Four spin-½ fermions in a quartic double well, in one dimension

Four spin-½ fermions (ħ = m = 1) move in the continuum on the whole line, in the potential v(x) = 0.05x⁴ − 0.1x². They have the Rydberg-dressed repulsion w(r) = 2/[1 + (r/2)⁶]. E is the lowest singlet, and E′ the lowest triplet.

Bounds, including those on v and orbital energies, are rounded outwards (lower ones down, upper ones up). Gaps come from the printed numbers.

Cutting the line at ±5 with Neumann conditions can only lower E, and v ≥ 28.750 outside. With one, two, three or four particles out there, their repulsion dropped and the rest bounded as below, the energy is at least 4.194 + 28.750 = 32.944, 1.490 + 2 × 28.750 = 58.990, 0.160 + 3 × 28.750 = 86.410 or 4 × 28.750 = 115.000. So a lower bound for |x| < 5 holds on the whole line, up to 32.944.

Inside the cuts, orbitals 1 to 5 have energies of at least 0.160, 0.674, 1.452, 2.357, 3.367. Dropping w gives E ≥ 2 × 0.160 + 2 × 0.674 = 1.668.

A preliminary trial state gives E ≤ 7.64. Bazley's inequality w ≥ P[P(w + c)⁻¹P]⁻¹P − c holds for any projection P and shift c > 0. If P keeps the orbital products with energy under the cutoff 7.64 + 6c, all others stay at or above 7.64, and a finite matrix gives the bound. Projected singly, the pairs in the orbitals (1,1,2,2), even or odd under exchange, would trade means for harmonic means:
pair | number | ⟨w⟩ | 1/⟨1/(w + 0.15)⟩ − 0.15
(1,1) even | 1 | 1.662 | 1.199
(1,2) odd | 3 | 1.401 − 0.402 ≈ 0.999 | 0.490
(1,2) even | 1 | 1.401 + 0.402 ≈ 1.803 | 1.547
(2,2) even | 1 | 1.210 | 0.479
First order is about 1.668 + 1.662 + 3 × 0.999 + 1.803 + 1.210 ≈ 9.340. The cutoff 8.54 keeps 65 singlets and gives 7.602. The best trial state's main configurations in the first eight orbitals have these uncertified weights.
orbitals | energy | in that matrix's lowest state | in the best trial state
(1,1,2,2) | 2 × 0.160 + 2 × 0.674 = 1.668 | 0.4132 | 0.4094
(1,2,2,3) | 0.160 + 2 × 0.674 + 1.452 = 2.960 | 0.3859 | 0.3860
(1,1,2,4) | 2 × 0.160 + 0.674 + 2.357 = 3.351 | 0.0918 | 0.0899
(2,2,3,3) | 2 × 0.674 + 2 × 1.452 = 4.252 | 0.0597 | 0.0618
(1,2,3,4) | 0.160 + 0.674 + 1.452 + 2.357 = 4.643 | 0.0361 | 0.0388
(1,2,2,5) | 0.160 + 2 × 0.674 + 3.367 = 4.875 | 0.0073 | 0.0074
(1,1,4,4) | 2 × 0.160 + 2 × 2.357 = 5.034 | 0.0024 | 0.0025
all others | – | 0.0036 | 0.0042

Rayleigh–Ritz with walls at ±5 gives upper bounds, and gaps are relative to w's effect, 5.97.
c | cutoff | Neumann states | lower | upper | gap | time
0.15 | 8.54 | 65 | 7.602 | 7.639 | 0.62% | 0.12 s
0.7 | 11.84 | 168 | 7.6298 | 7.6348 | 0.084% | 0.21 s
1.5 | 16.64 | 448 | 7.63347 | 7.63415 | 0.011% | 0.50 s
3 | 25.64 | 1580 | 7.634005 | 7.634061 | 0.00094% | 3.8 s
So 7.634005 ≤ E ≤ 7.634061. The trial state has ⟨Σw⟩ ≈ 4.99 and largest natural occupations 1.986, 1.982, 0.018, 0.013.

The same method encloses the other states.
state | bound without w (inside the cuts) | main orbitals and weight | lower | upper | minus E
lowest triplet | 2.446 | (1,1,2,3), 49% | 8.70364 | 8.70424 | [1.069579, 1.070235]
lowest quintet | 4.643 | (1,2,3,4), 76% | 10.12559 | 10.12586 | [2.491529, 2.491855]
The ratio of the quintet's excitation energy to the triplet's lies in [2.3280, 2.3298].

Other repulsions give:
w | E | E′ − E
0.2/[1 + (r/2)⁶] | [2.41386, 2.41389] | [0.76700, 0.76707]
0.5/[1 + (r/2)⁶] | [3.44520, 3.44529] | [0.78454, 0.78474]
1/[1 + (r/2)⁶] | [4.97826, 4.97848] | [0.87387, 0.87437]
3/[1 + (r/2)⁶] | [10.03527, 10.03604] | [1.14566, 1.15063]